Two-sided bounds on the π ionization energies of 1H-1,2,4-triazole

1H-1,2,4-Triazole, C₂H₃N₃, is the planar ring NH–N–CH–N–CH, numbered 1 to 5 in that order. The ring atoms lie on a circle in the yz plane, with z pointing from its centre to N1 and numbers increasing from +z towards +y, and outside bonds are radial. It has N1–N2 = 1.33, N2–C3 = 1.32, C3–N4 = 1.36, N4–C5 = 1.31, C5–N1 = 1.37, N–H = 1.01 and C–H = 1.09 Å. Ĥ is the Coulomb Hamiltonian of 6 π electrons (30 more are frozen) in 5 orbitals: π₁² π₂² π₃² of Hartree–Fock (RHF) in cc-pVDZ, and the 2 virtual π combinations closest to the STO-3G space. Its rounded integrals define a finite-basis problem, not the continuum one. Energies are in eV, with totals counted from E(RHF) = −240.814 Eh. The Fock levels are π₁ −17.19 (39% on N1), π₂ −11.24 (46% on N4), π₃ −9.95 (37% on N2), π₄ 6.67 (34% on C5) and π₅ 8.86 (37% on C3). Percentages are uncertified weights of orbitals on atoms and, below, of vectors in excitations i → a of the RHF determinant (only the largest are listed).

ψ is the lowest of 50 ¹A′ states (in Cs). Bound the vertical ionization energies I₁ ≤ I₂ ≤ …, counted within each symmetry, to ²A″ states of C₂H₃N₃⁺ in the same orbitals, with trial spaces of up to n + 1 holes and n particles (1h, 2h1p, …) and sharp floors under higher levels. Bounds are rounded outwards. Widths are taken from the printed bounds; other table entries, intermediate steps and diagnostics use unrounded values.

As exceptions, the intervals for I + ε and comparisons between bounds come from the printed numbers. In the tables, the Ritz value θ₁ is an upper bound, and so is rounded up.

A converged Temple bound fixes ψ's energy at −1.4705. Counted from there, Ritz values θ_j are upper bounds on I_j. Let W be the Gram matrix of their residuals, with W₁₁ = σ₁². Let β_m be level m + 1, rounded down after an untimed diagonalization and proved by a Cholesky factorization, so that I_(m+1) ≥ β_m. If θ_m < β_m, the eigenvalues of the m×m matrix θ_j δ_jk − W_jk/√((β_m − θ_j)(β_m − θ_k)) are lower bounds on I₁ to I_m (Lehmann; Temple for m = 1).

²A″ has 75 states, beginning with 91% π₃ hole, 88% π₂ hole, 59% π₁ hole and 60% π₃² → π₄, and β₁ = 10.59, β₂ = 14.88 and β₃ = 17.50. The bare π₃ hole has θ = 9.951 + 1.470, and 33% of its variance is from 2h1p terms; its largest part is 16% π₂² π₃ → π₅². At 3h2p, θ₁ = 9.979, θ₂ = 10.686, W₁₁ = 2.182, W₂₂ = 3.326 and |W₁₂| = 0.06984. Temple gives I₁ ≥ 9.979 − 2.182/(10.59 − 9.979) ≈ 6.40. For m = 2 the diagonal is 9.979 − 2.182/4.901 = 9.53 and 10.686 − 3.326/4.194 = 9.89, and the coupling 0.06984/√(4.901×4.194) = 0.0154, so I₁ ≥ 9.53 and I₂ ≥ 9.89.
space | size | ms | θ₁ | σ₁ | I₁ ≥ (m = 1) | I₁ ≥ (m = 2) | I₁ ≥ (m = 3) | I₂ without β₁ | I₃ without β₂
1h | 3 | 0.9 | 11.43 | 5.39 | – | −5.08 | – | [3.05, 12.71] | ≤ 18.66
2h1p | 21 | 1 | 10.78 | 4.58 | – | 3.37 | −4.62 | [7.26, 11.75] | [7.71, 16.29]
3h2p | 54 | 1 | 9.98 | 1.48 | 6.40 | 9.53 | 9.68 | [10.17, 10.69] | [13.34, 15.01]
4h3p | 72 | 2 | 9.928 | 0.697 | 9.193 | 9.828 | 9.862 | [10.47, 10.62] | [14.41, 14.92]
At 3h2p, m = 3 is 12 times as tight as Temple.

The best bounds, including those from β, compare with Koopmans' theorem (ε is the Fock level, as rounded) as follows, for the distinct tabulated levels enclosed to within 2 eV:
state | largest part | I | width/I | Koopmans' −ε | I + ε
1 ²A″ | 91% π₃ hole | [9.862, 9.928] | 0.67% | 9.95 | [−0.088, −0.022]
2 ²A″ | 88% π₂ hole | [10.59, 10.62] | 0.28% | 11.24 | [−0.65, −0.62]
3 ²A″ | 59% π₁ hole | [14.88, 14.92] | 0.27% | 17.19 | [−2.31, −2.27]